A particle in a wavy disc with the harmonics 3 and 6

A hard wall follows (1.25ρ cos t, ρ sin t), with ρ = 1 + 0.05 cos 3t + 0.05 cos 6t. Bound the lowest eigenvalue λ of the continuum −∇² inside.

Bounds, including those on the sums u and v, are rounded outwards (lower ones down, upper ones up). Percentages come from the printed bounds.

The area is 1.253125π, so Faber–Krahn gives λ ≥ 4.615. In polar coordinates, these two sums solve −∇²ψ = k²ψ exactly, for k = 2.16 and 2.24:

u = J₀(2.16r) − 0.04 J₁(2.16r) cos θ + 0.34 J₂(2.16r) cos 2θ + 0.29 J₃(2.16r) cos 3θ − 0.6 J₄(2.16r) cos 4θ + 0.09 J₅(2.16r) cos 5θ + 17 J₆(2.16r) cos 6θ
v = J₀(2.24r) − 0.04 J₁(2.24r) cos θ + 0.31 J₂(2.24r) cos 2θ + 0.15 J₃(2.24r) cos 3θ − 0.57 J₄(2.24r) cos 4θ − 0.2 J₅(2.24r) cos 5θ + 13 J₆(2.24r) cos 6θ

Along the part of the wall that symmetry doesn't repeat, with each term rounded to three decimals and left out if that gives zero:

t | r, θ | u on the wall | v on the wall
0° | 1.375, 0.0° | −0.250 − 0.014 + 0.165 + 0.088 − 0.077 + 0.004 + 0.184 = 0.100 | −0.286 − 0.012 + 0.151 + 0.048 − 0.081 − 0.010 + 0.170 = −0.020
15° | 1.278, 12.1° | −0.169 − 0.017 + 0.147 + 0.062 − 0.041 + 0.001 + 0.037 = 0.020 | −0.211 − 0.015 + 0.136 + 0.034 − 0.043 − 0.003 + 0.035 = −0.067
30° | 1.133, 24.8° | −0.022 − 0.019 + 0.097 + 0.016 + 0.007 − 0.001 − 0.054 = 0.024 | −0.067 − 0.018 + 0.091 + 0.009 + 0.007 + 0.002 − 0.051 = −0.027
45° | 1.092, 38.7° | 0.024 − 0.017 + 0.032 − 0.024 + 0.033 − 0.001 − 0.032 = 0.015 | −0.021 − 0.016 + 0.030 − 0.014 + 0.035 + 0.003 − 0.030 = −0.013
60° | 1.068, 54.2° | 0.052 − 0.013 − 0.044 − 0.050 + 0.027 + 0.038 = 0.010 | 0.007 − 0.012 − 0.042 − 0.028 + 0.029 + 0.035 = −0.011
75° | 0.983, 71.5° | 0.154 − 0.007 − 0.103 − 0.036 − 0.007 + 0.001 + 0.010 = 0.012 | 0.110 − 0.007 − 0.098 − 0.020 − 0.007 − 0.002 + 0.010 = −0.014
90° | 0.950, 90.0° | 0.194 − 0.124 − 0.022 − 0.024 = 0.024 | 0.151 − 0.118 − 0.024 − 0.022 = −0.013
105° | 1.055, 108.5° | 0.067 + 0.007 − 0.111 + 0.042 − 0.009 − 0.001 + 0.015 = 0.010 | 0.022 + 0.007 − 0.105 + 0.024 − 0.010 + 0.003 + 0.014 = −0.045
120° | 1.175, 125.8° | −0.067 + 0.011 − 0.048 + 0.062 + 0.037 + 0.064 = 0.059 | −0.112 + 0.011 − 0.045 + 0.035 + 0.040 + 0.060 = −0.011
135° | 1.172, 141.3° | −0.064 + 0.015 + 0.034 + 0.028 + 0.042 + 0.002 − 0.047 = 0.010 | −0.109 + 0.014 + 0.031 + 0.016 + 0.045 − 0.005 − 0.044 = −0.052
150° | 1.133, 155.2° | −0.022 + 0.019 + 0.097 − 0.016 + 0.007 + 0.001 − 0.054 = 0.032 | −0.067 + 0.018 + 0.091 − 0.009 + 0.007 − 0.002 − 0.051 = −0.013
165° | 1.191, 167.9° | −0.084 + 0.019 + 0.141 − 0.054 − 0.032 − 0.001 + 0.025 = 0.014 | −0.128 + 0.018 + 0.132 − 0.030 − 0.035 + 0.003 + 0.024 = −0.016
180° | 1.250, 180.0° | −0.142 + 0.018 + 0.160 − 0.074 − 0.057 − 0.002 + 0.110 = 0.013 | −0.185 + 0.016 + 0.148 − 0.041 − 0.061 + 0.006 + 0.102 = −0.015

A fine grid with a bound on the second derivative proves u ≥ 0.0064 and v ≤ −0.0077 on the whole wall. As v(0) = 1, a nodal domain of v lies inside, so λ ≤ 2.24² = 5.0176. If u were negative somewhere inside, that nodal domain would have the level 2.16², and so by Faber–Krahn an area of at least 1.239π. For r ≤ 0.15, |Jₘ(x)| ≤ (x/2)ᵐ/m! gives u ≥ J₀(0.324) − 0.012 > 0. The remaining area 1.230625π is too small. So u is positive, and by Barta λ ≥ 2.16² = 4.6656. Linear programs for the coefficients, which must leave a margin for the gaps in the grid, give:

highest order | lower | upper | gap/upper | time
0 | 3.05 | 6.48 | 53% | 0.2 s
1 | 3.34 | 6.41 | 48% | 0.3 s
2 | 4.04 | 5.32 | 24% | 0.4 s
4 | 4.35 | 5.23 | 17% | 0.7 s
7 | 4.72 | 4.94 | 4.5% | 0.9 s
11 | 4.782 | 4.875 | 1.9% | 1.3 s
17 | 4.818 | 4.839 | 0.43% | 1.9 s

The best lower bound, 4.818, beats Faber–Krahn by 4.4%.